Barta and Temple with polynomials for a Coulomb-plus-linear potential in a ball

(a) A particle in the unit ball, with ψ = 0 on the boundary, has H = −∇² + V with V = 4r − 3/r (ħ²/2m = 1). E₀ is its lowest energy with angular momentum ℓ = 1. Enclose E₀.
(b) As in (a), with V = 8r − 3/r.
(c) As in (a), with V = 12r − 3/r.

Bounds are rounded outwards (lower ones down, upper ones up), the second level without V is rounded down, and energy variances are rounded up. Gaps and percentages come from the rounded numbers as printed.

(a) Writing ψ = rYf(r), with Y a spherical harmonic, makes f a radial function in 5 dimensions, with ∇²f = f″ + 4f′/r and weight r⁴.

If f > 0 inside, Barta's inequality gives E₀ ≥ inf U, where U = Hf/f.

For f = (1 − r)(1 − 2r/3) = 1 − 5r/3 + 2r²/3, Hf = 11/(3r) − 5/3 + 2r − 20r²/3 + 8r³/3, and
  r(3 − 2r)(U − 95/6) = 11 − 83r/2 + 131r²/3 − 8r³ = (r − 1/2)²(109/8 − 8r) + (529/24)(r − 27/46)² ≥ 0
so E₀ ≥ 95/6 > 15.833.

Without V the second level of this sector is j² > 59, with j the second zero of the Bessel function of order 3/2. As for hydrogen, −(1/8)∇² − 3/r ≥ −(3/4)²/(1/8) = −9/2, which leaves 7/8 of the kinetic energy. As
  V + 3/r = 4r ≥ 0
H's second level is E₁ ≥ 413/8 − 9/2 > 47 = ρ. If E₁ ≥ ρ, then (H − E₀)(H − ρ) ≥ 0, so a state of mean energy η < ρ and variance σ² gives Temple's bounds η − σ²/(ρ − η) ≤ E₀ ≤ η.

For f = 1 − 7r/5 + r²/5 + r³/5, (H − 17)f = 13/(5r) − 74/5 + 118r/5 − 48r²/5 − 13r³/5 + 4r⁴/5. Averaging over the normalized measure, ⟨rⁿ⟩ = 5/(n + 5). Then
  ‖f‖² = ⟨1 − 14r/5 + 59r²/25 − 4r³/25 − 13r⁴/25 + 2r⁵/25 + r⁶/25⟩ = 1 − 7/3 + 59/35 − 1/10 − 13/45 + 1/25 + 1/55 = 751/34650
  (f, (H − 17)f) = ⟨13/(5r) − 461/25 + 1121r/25 − 1127r²/25 + 63r³/5 + 181r⁴/25 − 89r⁵/25 − 9r⁶/25 + 4r⁷/25⟩ = 13/4 − 461/25 + 1121/30 − 161/5 + 63/8 + 181/45 − 89/50 − 9/55 + 1/15 = −61/19800
  ‖(H − 17)f‖² = ⟨169/(25r²) − 1924/(25r) + 8544/25 − 18712r/25 + 4138r²/5 − 372r³ − 1356r⁴/25 + 2192r⁵/25 − 43r⁶/5 − 104r⁷/25 + 16r⁸/25⟩ = 169/15 − 481/5 + 8544/25 − 9356/15 + 4138/7 − 465/2 − 452/15 + 1096/25 − 43/11 − 26/15 + 16/65 = 1399/30030
so η = 17 + (−61/19800)/(751/34650) = 50641/3004 and σ² = (1399/30030)/(751/34650) − (427/3004)² < 2.13. Thus E₀ ≥ 50641/3004 − 2.13/(47 − 50641/3004) > 16.787.

So 16.787 ≤ E₀ ≤ 16.858, a gap of 0.35% of the kinetic energy (20.4). Numerically (uncertified) E₀ ≈ 16.8338. On the same scale the lower bounds 15.833 and 16.787 miss it by 4.9% and 0.23%, and the upper by 0.12%.

(b) For f = (1 − r)(1 − 2r/3) = 1 − 5r/3 + 2r²/3, Hf = 11/(3r) − 5/3 + 6r − 40r²/3 + 16r³/3, and
  r(3 − 2r)(U − 18) = 11 − 48r + 60r² − 16r³ = (r − 1/2)²(44 − 16r) ≥ 0
so E₀ ≥ 18.

As for hydrogen, −(1/8)∇² − 3/r ≥ −(3/4)²/(1/8) = −9/2, which leaves 7/8 of the kinetic energy. As
  V + 3/r = 8r ≥ 0
H's second level is E₁ ≥ 413/8 − 9/2 > 47 = ρ.

For f = 1 − 5r/3 + 2r²/3, (H − 19)f = 11/(3r) − 62/3 + 113r/3 − 26r² + 16r³/3. Averaging over the normalized measure, ⟨rⁿ⟩ = 5/(n + 5). Then
  ‖f‖² = ⟨1 − 10r/3 + 37r²/9 − 20r³/9 + 4r⁴/9⟩ = 1 − 25/9 + 185/63 − 25/18 + 20/81 = 19/1134
  (f, (H − 19)f) = ⟨11/(3r) − 241/9 + 671r/9 − 923r²/9 + 664r³/9 − 236r⁴/9 + 32r⁵/9⟩ = 55/12 − 241/9 + 3355/54 − 4615/63 + 415/9 − 1180/81 + 16/9 = 5/2268
  ‖(H − 19)f‖² = ⟨121/(9r²) − 1364/(9r) + 2110/3 − 15728r/9 + 22793r²/9 − 19612r³/9 + 9700r⁴/9 − 832r⁵/3 + 256r⁶/9⟩ = 605/27 − 1705/9 + 2110/3 − 39320/27 + 113965/63 − 24515/18 + 48500/81 − 416/3 + 1280/99 = 647/12474
so η = 19 + (5/2268)/(19/1134) = 727/38 and σ² = (647/12474)/(19/1134) − (5/38)² < 3.08. Thus E₀ ≥ 727/38 − 3.08/(47 − 727/38) > 19.021.

So 19.021 ≤ E₀ ≤ 19.132, a gap of 0.54% of the kinetic energy (20.5). Numerically (uncertified) E₀ ≈ 19.1062. On the same scale the lower bounds 18.000 and 19.021 miss it by 5.4% and 0.42%, and the upper by 0.13%.

(c) For f = (1 − r)(1 − 2r/3) = 1 − 5r/3 + 2r²/3, Hf = 11/(3r) − 5/3 + 10r − 20r² + 8r³, and
  r(3 − 2r)(U − 99/5) = 11 − 267r/5 + 378r²/5 − 24r³ = (r − 9/20)²(54 − 24r) + 13/200 + 3r/50 ≥ 0
so E₀ ≥ 99/5 = 19.8.

As for hydrogen, −(1/8)∇² − 3/r ≥ −(3/4)²/(1/8) = −9/2, which leaves 7/8 of the kinetic energy. As
  V + 3/r = 12r ≥ 0
H's second level is E₁ ≥ 413/8 − 9/2 > 47 = ρ.

For f = 1 − 5r/3 + 2r²/3, (H − 21)f = 11/(3r) − 68/3 + 45r − 34r² + 8r³. Averaging over the normalized measure, ⟨rⁿ⟩ = 5/(n + 5). Then
  ‖f‖² = ⟨1 − 10r/3 + 37r²/9 − 20r³/9 + 4r⁴/9⟩ = 1 − 25/9 + 185/63 − 25/18 + 20/81 = 19/1134
  (f, (H − 21)f) = ⟨11/(3r) − 259/9 + 767r/9 − 1117r²/9 + 284r³/3 − 36r⁴ + 16r⁵/3⟩ = 55/12 − 259/9 + 3835/54 − 5585/63 + 355/6 − 20 + 8/3 = 5/756
  ‖(H − 21)f‖² = ⟨121/(9r²) − 1496/(9r) + 7594/9 − 6868r/3 + 3625r² − 10268r³/3 + 1876r⁴ − 544r⁵ + 64r⁶⟩ = 605/27 − 1870/9 + 7594/9 − 17170/9 + 18125/7 − 12835/6 + 9380/9 − 272 + 320/11 = 257/4158
so η = 21 + (5/756)/(19/1134) = 813/38 and σ² = (257/4158)/(19/1134) − (15/38)² < 3.54. Thus E₀ ≥ 813/38 − 3.54/(47 − 813/38) > 21.256.

So 21.256 ≤ E₀ ≤ 21.395, a gap of 0.67% of the kinetic energy (20.6). Numerically (uncertified) E₀ ≈ 21.3569. On the same scale the lower bounds 19.800 and 21.256 miss it by 7.6% and 0.49%, and the upper by 0.18%.